Raising a 2-RDM bound without knowing the answer: 7 electrons in 6 orbitals of the thioformyl radical

The thioformyl radical (CHS, SMILES [CH]=S). It lies in the xy plane. Bond lengths in Å: C–S 1.56. We keep 7 electrons in 6 localized ROHF/cc-pVDZ orbitals of the doublet, and freeze the other 16. Filled in the mean field: 1 = σ(C–S), 2 = π(C–S), 3 = πz(C–S). Half filled: 4 = π*(C–S). Empty: 5 = πz*(C–S), 6 = σ*(C–S).

H = Σ h_pq E_pq + ½ Σ (pq|rs)(E_pq E_rs − δ_qr E_ps), where E_pq = a_p†a_q + b_p†b_q, and a and b annihilate up and down electrons. Our bounds are for this finite model, defined by these rounded integrals, with h_pq = h_qp, (pq|rs) = (qp|rs) = (rs|pq) and all others zero. Repulsion integrals under 10 were replaced by their mean field. All energies are in millihartree.
h11 = −3775, h22 = −2772, h33 = −2806, h44 = −2540, h55 = −2613, h66 = −2534, h12 = −1, h14 = 67, h16 = −103, h24 = −123, h26 = −63, h35 = −90, h46 = −62
(11|11) = 704, (11|22) = 445, (11|33) = 464, (11|44) = 434, (11|55) = 471, (11|66) = 570, (22|22) = 424, (22|33) = 380, (22|44) = 360, (22|55) = 363, (22|66) = 416, (33|33) = 418, (33|44) = 349, (33|55) = 403, (33|66) = 424, (44|44) = 473, (44|55) = 419, (44|66) = 411, (55|55) = 471, (55|66) = 444, (66|66) = 522
(12|12) = 48, (13|13) = 57, (14|14) = 25, (15|15) = 26, (16|16) = 115, (23|23) = 19, (24|24) = 91, (25|25) = 13, (26|26) = 25, (34|34) = 11, (35|35) = 111, (36|36) = 25, (45|45) = 27, (46|46) = 27, (56|56) = 31
(11|14) = −27, (11|16) = 62, (11|24) = 42, (11|26) = 15, (11|35) = 49, (11|46) = 12, (22|12) = −11, (22|14) = −11, (22|16) = −19, (22|24) = −28, (22|26) = 17, (22|35) = −23, (22|46) = 13, (33|14) = −14, (33|26) = 10, (33|35) = −10, (33|46) = 11, (44|12) = 23, (44|14) = 23, (44|16) = 66, (44|24) = 86, (44|35) = 73, (55|16) = 64, (55|24) = 53, (55|35) = 69, (66|14) = −20, (66|16) = 44, (66|24) = 20, (66|35) = 26
(12|14) = 17, (12|16) = 12, (12|24) = 14, (12|26) = −14, (12|35) = 11, (12|46) = 20, (13|15) = 18, (13|45) = 13, (13|56) = 36, (14|16) = 14, (14|24) = 21, (14|35) = 15, (15|36) = 19, (15|45) = 12, (15|56) = 17, (16|24) = 69, (16|35) = 85, (16|46) = −19, (23|45) = 14, (24|35) = 78, (24|46) = −17, (25|34) = 11, (34|45) = 10, (35|46) = −19

We want a good lower bound on the energy E of the lowest doublet, and will compare with a trial state only at the end. The variational 2-RDM (two-electron reduced density matrix) lower bound, or bootstrap, is a semidefinite program. Its unknowns are the one- and two-body moments (expectation values), and it minimizes ⟨H⟩ under conditions that the true state meets. The moments that it finds, the minimizer, need not be those of any state. They can be taken real, and averaged over spin rotations and the changes of orbitals' signs that leave H unchanged. For an open shell, averaging over rotations makes the program smaller but the bound weaker. We start with the sum rules ⟨N⟩ = 7, ⟨E_pq N⟩ = 7⟨E_pq⟩ and ⟨S²⟩ = ¾, and with ⟨O†O⟩ ≥ 0 for every O that removes two electrons (the P condition), adds two (Q) or moves one (G). At each step we try further conditions, going on to larger ones, up to a limit, if none gains much. We shortlist them by their results, and from that list keep the cheapest that gains at least two thirds as much as the best.

For orbital 1, say, α1 = a1†a1, β1 = b1†b1, α1′ = 1 − α1, n1 = E11, m1 = 2 − n1, q1 = n1 − 1, S1 is its spin, and z1, s1 and d1 project on zero, single and double occupation. Numbers are computed in floating point unless they are called proved. Proved bounds are rounded outwards. Unproved energies and gains can be off by 1 in their last digit, as we round them so that they add up. Working uses the printed numbers, an expectation value given without working uses the unrounded moments, and a 0 may be a small number rounded.

Step 1. P, Q and G give −12699.875. We show a few of the moments, rounded, in units of 10⁻⁴.
moment | meaning | minimizer
n5 | electrons in πz*(C–S) | 1189
m3 | holes in πz(C–S) | 976
m2 | holes in π(C–S) | 314
m3n5 | holes in πz(C–S) times electrons in πz*(C–S) | 1706
m2n5 | holes in π(C–S) times electrons in πz*(C–S) | 344
m2m3 | holes in π(C–S) times holes in πz(C–S) | 296
S3·S5 | spin correlation of πz(C–S) and πz*(C–S) | −136
S2·S3 | spin correlation of π(C–S) and πz(C–S) | −127
S1·S6 | spin correlation of σ(C–S) and σ*(C–S) | −62
E53² | a pair from πz(C–S) to πz*(C–S) | −3125
E42E53 | electrons from π(C–S) to π*(C–S) and from πz(C–S) to πz*(C–S) | −1936
E61E53 | electrons from σ(C–S) to σ*(C–S) and from πz(C–S) to πz*(C–S) | −1506

Erdahl's T1 condition is ⟨O†O + OO†⟩ ≥ 0 for any sum O of products of three annihilators. The three-body terms cancel. T2 is like T1, but for products of a creator followed by two annihilators. The negative eigenvalues of the whole T1 matrix, over spin orbitals, add up to −1416 in those units, with most weight on products of the orbitals 345 (16%), 355 (9%), 344 (7%) and 244 (6%). Those of T2 add up to −6032, led by 4†35 (5%), 3†34 (4%), 3†35 (4%) and 2†35 (3%).

To find the numbered tests, we scan thousands of simple inequalities at the minimizer, and pick a few that it breaks, favouring short ones with a large estimated gain.

(1) The spin of σ*(C–S) can't pair fully with σ(C–S) and πz*(C–S) at once. They have spin j ≤ 1, and its product with a spin ½ is at least −(j + 1)/2. So S6·(S1 + S5) ≥ −s6.
⟨s6 + S1·S6 + S5·S6⟩ = 85 + (−62) + (−60) = −37, which is impossible.

(2) X = n5 − m3, the electrons in πz(C–S) and πz*(C–S) less 2, takes integer values, so X² ≥ X.
⟨X⟩ = ⟨n5 − m3⟩ = 1189 − 976 = 213
⟨X²⟩ = ⟨m3 + n5 + 2 z3 + 2 d5 − 2 m3n5⟩ = 976 + 1189 + 2(280) + 2(369) − 2(1706) = 51
⟨½X(X − 1)⟩ = ½(51) − ½(213) = −81, which is impossible.

(3) An orbital that is empty or doubly occupied acts as a spin ½ (Anderson's pseudospin), which adding a pair flips. W = ¼[(n4 − 1)(n5 − 1) − (E45² + E54²)] is a product of the pseudospins of π*(C–S) and πz*(C–S). It is ¼ or −¾ if neither is singly occupied, and otherwise 0. So W ≤ ¼(1 − s4).
⟨¼(1 − s4) − W⟩ = ⟨¼ + ¼ q4 − ¼ s4 − ¼ q4n5 + ½ E54²⟩ = 2500 + ¼(78) − ¼(9784) − ¼(94) + ½(−191) = −45.5, which is impossible.

T2′ extends T2 by letting each of its two squares add its own single annihilators, on any of the same orbitals, to O. Braces limit O to some orbitals. Three sets in braces give the orbitals for each of O's three factors. We can ask that a few orbitals have a positive reduced density matrix, with only the electron numbers and spins that the other orbitals can complete. Its higher moments are new unknowns, shared with any other condition on those orbitals. The Brillouin conditions are ⟨[H, E_pq]⟩ = 0, which holds in any eigenstate.
A condition's cost is its number of Lagrange multipliers: one for an equation or inequality, and r(r + 1)/2 for each spin block with r rows, which makes 2034 for P, Q and G. Its least eigenvalue is that of its matrix at the current minimizer, in the moments' units, with a row for each distinct product of operators. Its gain is the rise in the bound when we add it and solve again. A density matrix has a row for each allowed state. Higher moments are chosen to make the least eigenvalue as large as possible, even where kept conditions share them.
To search for good orbitals for a type of condition, we estimate the gains of many choices, solve with up to three of the most promising, and list the best. Other candidates may just take the orbitals of a numbered test. In all we solve with 22 conditions, and list 12.
condition | cost | least eigenvalue | gain
(1) alone | 1 | – | 0.219
(2) alone | 1 | – | 0.295
(3) alone | 1 | – | 0.089
Brillouin conditions | 15 | – | 0.000
density matrix of {3,5} | 15 | −10 | 0.295
(2) for every choice of orbitals | 15 | – | 0.328
(3) for every choice of orbitals | 30 | – | 0.089
T2 on {2,4}†{3,5}{3,5} | 39 | −108 | 0.707
T2 on {1,2} | 39 | 56 | 0.000
(1) for every choice of orbitals | 60 | – | 0.220
T1 on {2,3,4,5} | 220 | −119 | 1.645
T2′ on {1,2,4}†{3,5}{3,5} | 259 | −111 | 0.866
Nothing comes from the Brillouin conditions, since P, Q and G are the same in any orbitals, so that no rotation of the minimizer can lower its energy. We keep T1 on {2,3,4,5}, and the bound rises to −12698.230.

Step 2. From here on we mostly pick moments that have changed a lot, or that a test below depends on.
moment | meaning | last minimizer | minimizer
n6 | electrons in σ*(C–S) | 218 | 210
q4 | excess electrons in π*(C–S) | 78 | 200
S1·S6 | spin correlation of σ(C–S) and σ*(C–S) | −62 | −64
S3·S4 | spin correlation of πz(C–S) and π*(C–S) | −19 | −69
E23E54 | electrons from πz(C–S) to π(C–S) and from π*(C–S) to πz*(C–S) | −325 | −269

The negative eigenvalues of T1 add up to −646, led by 355 (12%), 156 (11%), 136 (8%) and 146 (7%). Those of T2 add up to −3606, led by 5†16 (5%), 6†56 (4%), 3†16 (4%) and 6†36 (3%).

(4) W = 2 S1·S6 + S5·S6 vanishes unless σ*(C–S) has an unpaired electron. If only orbital 1 has one too, W ≥ −3/2, and if only 5 has, W ≥ −¾. If both have, W is ¾ in the quartet and −¾ ± ½√3 in the doublets. So, rounding down, W ≥ −(13/8) s6.
⟨(13/8) s6 + 2 S1·S6 + S5·S6⟩ = (13/8)(84) + 2(−64) + (−52) = −43.5, which is impossible.

(5) This tests the amplitude for moving two electrons from σ(C–S) and πz*(C–S) to πz(C–S) and σ*(C–S) with the T2 operators u = b6†a1a6, v = b1†a1a4 and w = b5†a3a6, writing (u,v) for ⟨u†v + vu†⟩.
(u,u) = ⟨α1α6β6′ + α1′α6′β6⟩ = ⟨α6 − α1′α6 + α1′β6 − α6β6⟩ = 105 − 93 + 50 − 63 = −1, which is already impossible
(v,v) = ⟨α1β1′α4 + α1′β1α4′⟩ = ⟨α1′ − α1′β1′ − α1′α4 + β1′α4⟩ = 101 − 42 − 52 + 62 = 69
(w,w) = ⟨α3β5′α6 + α3′β5α6′⟩ = ⟨α6 + α3′β5 − α3′α6 − β5α6⟩ = 105 + 338 − 27 − 61 = 355
(u,v) = ⟨−a4†b6†b1a6⟩ = 10
(u,w) = ⟨−a3†b6†b5a1⟩ = 66
(v,w) = 0
For O = 6u − v − w, (O,O) = 36(−1) + 69 + 355 − 12(10) − 12(66) + 2(0) = −524, which is impossible.

The stability condition is ⟨[O†, [H, O]]⟩ ≥ 0 for every combination O of the E_pq, which keeps N and S and so can't lower the energy.
We solve with 26 conditions, and list 12.
condition | cost | least eigenvalue | gain
(5) with any coefficients | 6 | −14 | 0.309
Brillouin conditions | 15 | – | 0.006
density matrix of {1,5,6} | 104 | −1.1 | 0.348
(4) for every choice of orbitals | 120 | – | 0.236
T1 on {1,2,4,6} | 220 | −20 | 0.417
T2 on {1,4,5,6}†{6}{1,3,4} | 378 | −18 | 0.426
T2 on {1,5,6} | 423 | −14 | 0.249
T2′ on {4,5,6}†{6}{1,3,4} | 451 | −17 | 0.402
stability condition | 666 | – | 0.000
T1 on {1,3,4,5,6} | 875 | −38 | 0.970
T1 on {3,5}{1,5,6}{1,2,3,4,6} | 925 | −40 | 1.023
T2 on {1,2,3,4,5,6}†{1,6}{5,6} | 1074 | −23 | 0.716
We keep T1 on {1,3,4,5,6}, and the bound rises to −12697.260.

Step 3.
moment | meaning | last minimizer | minimizer
m1 | holes in σ(C–S) | 202 | 182
q4 | excess electrons in π*(C–S) | 200 | 159
S3·S6 | spin correlation of πz(C–S) and σ*(C–S) | 23 | 27
S4·S5 | spin correlation of π*(C–S) and πz*(C–S) | −16 | 3
E62 | an electron from π(C–S) to σ*(C–S) | −76 | −150

The negative eigenvalues of T1 add up to −521, led by 256 (14%), 126 (12%), 236 (11%) and 136 (7%). Those of T2 add up to −2817, led by 5†26 (4%), 6†56 (4%), 2†25 (4%) and 2†15 (4%).

(6) The spin of πz(C–S) can couple to σ*(C–S) only while that holds one electron, and S3·S6 is −¾ in a singlet and ¼ in a triplet. So S3·S6 ≤ ¼ s6.
⟨¼ s6 − S3·S6⟩ = ¼(96) − 27 = −3, which is impossible.

(7) This tests the spins and occupations of σ(C–S), πz(C–S) and σ*(C–S) with the T2 operators u = b1†a1a3, v = b6†a3a6 and w = b3†a1a4.
(u,u) = ⟨α1β1′α3 + α1′β1α3′⟩ = ⟨β1′ − α1′β1′ + α1′α3′ − β1′α3′⟩ = 91 − 34 + 8 − 44 = 21
(v,v) = ⟨α3α6β6′ + α3′α6′β6⟩ = ⟨α6 − α3′α6 + α3′β6 − α6β6⟩ = 108 − 24 + 42 − 60 = 66
(w,w) = ⟨α1β3′α4 + α1′β3α4′⟩ = ⟨α1′ − α1′β3′ − α1′α4 + β3′α4⟩ = 91 − 44 − 50 + 255 = 252
(u,v) = ⟨a1†b6†b1a6⟩ = 43
(u,w) = ⟨−a4†b1†b3a3⟩ = −27
(v,w) = 0
For O = 11u − 7v + w, (O,O) = 121(21) + 49(66) + 252 − 154(43) + 22(−27) − 14(0) = −1189, which is impossible.

We solve with 18 conditions, and list 9.
condition | cost | least eigenvalue | gain
(7) alone | 1 | – | 0.108
density matrix of {3,6} | 15 | −1.3 | 0.007
(6) for every choice of orbitals | 30 | – | 0.009
T2 on {1,5,6} | 423 | −8.4 | 0.102
T2′ on {1,4,6}†{1,5}{5,6} | 480 | −11 | 0.189
density matrix of {1,3,4,6} | 846 | −0.27 | 0.440
density matrix of {1,3,5,6} | 846 | −0.49 | 0.991
T1 on {1,2,4,5,6} | 875 | −22 | 0.361
T2 on {1,4,6}†{3,5}{1,2,4,6} | 1476 | −22 | 0.687
We keep the density matrix of {1,3,5,6}, and the bound rises to −12696.269.

Step 4.
moment | meaning | last minimizer | minimizer
n5 | electrons in πz*(C–S) | 1038 | 974
q4 | excess electrons in π*(C–S) | 159 | 200
S1·S3 | spin correlation of σ(C–S) and πz(C–S) | −54 | −40
E53² | a pair from πz(C–S) to πz*(C–S) | −3020 | −3099
E41E62 | electrons from σ(C–S) to π*(C–S) and from π(C–S) to σ*(C–S) | 477 | 442

The negative eigenvalues of T1 add up to −346, led by 256 (15%), 355 (9%), 136 (9%) and 126 (8%). Those of T2 add up to −1759, led by 5†16 (5%), 1†25 (3%), 5†36 (3%) and 6†56 (3%).

Doublet or quartet limits O to that spin.
We solve with 14 conditions, and list 7.
condition | cost | least eigenvalue | gain
T2 on {1,2,6} | 423 | −4.2 | 0.008
T2 on {1,4,6}†{3,5}{1,2,4,6} | 1476 | −11 | 0.336
T2′ on {1,5,6}†{1,3,5}{1,4,6} | 2191 | −5.0 | 0.152
T2 on {3,5,6}†{1,4,6}{2,4,5,6} | 2208 | −9.8 | 0.186
all of T1 | 2695 | −23 | 1.221
T2 on {1,3,4,5,6}†{1,6}{1,2,4,5,6} | 3870 | −13 | 0.392
quartet T2 | 4095 | −20 | 1.159
We keep all of T1, and the bound rises to −12695.048.

Step 5.
moment | meaning | last minimizer | minimizer
S1·S4 | spin correlation of σ(C–S) and π*(C–S) | 14 | 5
S2·S4 | spin correlation of π(C–S) and π*(C–S) | −22 | 0
S4·S5 | spin correlation of π*(C–S) and πz*(C–S) | 11 | 2
E53² | a pair from πz(C–S) to πz*(C–S) | −3099 | −3119
E53E64 | electrons from πz(C–S) to πz*(C–S) and from π*(C–S) to σ*(C–S) | 273 | 322

The negative eigenvalues of T2 add up to −563, led by 3†35 (6%), 5†36 (4%), 2†16 (4%) and 1†15 (4%).

We solve with 9 conditions, and list 6.
condition | cost | least eigenvalue | gain
stability condition | 666 | – | 0.000
density matrix of {1,2,4,6} | 846 | −0.29 | 0.507
T2′ on {1,2,4,6}†{3,5}{1,4,6} | 2130 | −4.1 | 0.105
T2 on {1,2,3,4,5,6}†{5,6}{1,2,3,5} | 4998 | −3.3 | 0.048
T2 on {1,2,3,4,5,6}†{1,2,3,5}{3,4,5,6} | 17277 | −18 | 0.834
T2′ on {1,2,3,4,5,6}†{4,5,6}{1,2,3,4,5,6} | 17853 | −41 | 1.600
We keep T2′ on {1,2,3,4,5,6}†{4,5,6}{1,2,3,4,5,6}, and the bound rises to −12693.448.

We stop here, as the conditions have grown too costly.

How much is still missing? The bound has risen by 6.427, while the sum of T2's negative eigenvalues, in units of 10⁻⁴, has gone from −6032 to −50. But that sum can't see what T2 itself misses, so a small one doesn't mean a small gap. To know, we need an upper bound.
A configuration lists the number of electrons in each orbital. The upper bound comes from a trial state, here the lowest doublet eigenvector, at −12692.331. Its main configurations, with their weights rounded down, are 222100 93.3%, 220120 2.3%, 211210 1.6%, 221110 0.79%, 121111 0.68%, 112201 0.28%. So the gap was 7.544 and is now 1.117, with 85% of it closed.

These five additions cost 22489. Leaving out each addition in turn would lose 0.000, 0.000, 0.000, 0.092 and 1.600. So T1 on {1,3,4,5,6}, for one, could now be dropped. For comparison, P, Q and G would leave 3.353 with all of T1 at a cost of 2695, or 0.436 with all of T2′ at a cost of 30201.

For the member of the multiplet with Sz = S, which S₊ annihilates, instead of the average over rotations, P, Q and G alone would cost 5772 and leave an energy gap of 3.366.

For the conditions that we kept, the Lagrange multipliers write H as a constant plus terms with nonnegative expectation values (a sum-of-squares certificate, too long to print). Rounding them and the trial state, checking in exact arithmetic and rounding the result outwards proves −12693.449 ≤ E ≤ −12692.330.
Evaluating the certificate in the trial state shows where the remaining gap is, rounded so as to add up: 0.052 in P, 0.058 in Q, 0.275 in G, 0.006 in the density matrix of {1,3,5,6}, 0.139 in all of T1 and 0.587 in T2′ on {1,2,3,4,5,6}†{4,5,6}{1,2,3,4,5,6}. The other conditions have under 0.001 each.